Delsarte–Yudin bounds for 16 pure states on ℂP³ with the Gaussian core exp(−4r²)

N = 16 pure states of a system with 4 levels act as classical particles. Unit vectors x and y have the distance r = √(1 − |⟨x,y⟩|²). The energy E sums exp(−4r²) over all 120 pairs, and E₀ is its minimum.

Bounds are rounded outwards (lower ones down, upper ones up). Gaps come from the printed bounds.

With t = |⟨x,y⟩|², a pair has f(t) = exp(4t − 4). The zonal polynomials of ℂP³ are P₁ = (4t − 1)/3, P₂ = (15t² − 10t + 1)/6, P₃ = (56t³ − 63t² + 18t − 1)/10, P₄ = (210t⁴ − 336t³ + 168t² − 28t + 1)/15, … By the addition theorem, each structure factor S_k = 1 + (1/8) Σ_pairs P_k(t) is a sum of squares. For h = Σ c_k P_k,
E = 128 c₀ − 8 h(1) + Σ_pairs (f − h) + 8 Σ_(k≥1) c_k S_k,
so E₀ ≥ 128 c₀ − 8 h(1) if h ≤ f and c₁, c₂, … ≥ 0.

Where should h touch f? The uniform moments are ⟨t^j⟩ = 1/4, 1/10, … If S₁ to S_m vanished, a particle's 15 partners would have Σ t^j = 16⟨t^j⟩ − 1 = 3, 3/5, … up to j = m. Rule m, the Gauss or Radau quadrature for these sums, puts w partners at each root t of a polynomial. As f's derivatives are nonnegative, its Hermite interpolant there is an h ≤ f. Each has c_k ≥ 0, and proves E₀ ≥ 8 Σ w f. The last column is the rule's own 1 + Σ w P_(m+1)(t), which no real configuration can make negative. All entries are calculated from the unrounded t and w.
m | polynomial | t (w) | f(t) | lower bound | S_(m+1)
1 | 5t − 1 | 1/5 (15) | 0.04076 | 4.89146447 | 0
The rule for m = 2 is the same. Rule 1 has S₃ = 1.8, S₄ = 0.77, S₅ = 0.87, S₆ = 1.2, S₇ = 0.88, and nothing negative up to k = 12, so by duality those degrees add nothing.

The best of 1000 numerical descents has, numerically, the same distances around every particle. Its pairs lie at t = 1/5 (×120), where f = 0.04076. Its verified energy gives 4.89146447 ≤ E₀ ≤ 4.89146448. Random positions average 8.571, so the correlation energy (the amount that the upper bound saves) is 3.680. Relative to the correlation energy, the gap is under 10⁻⁵% at degree 1.

This configuration is thus optimal to the accuracy shown. Numerically it has S₁ = 0, S₂ = 0, S₃ = 1.79.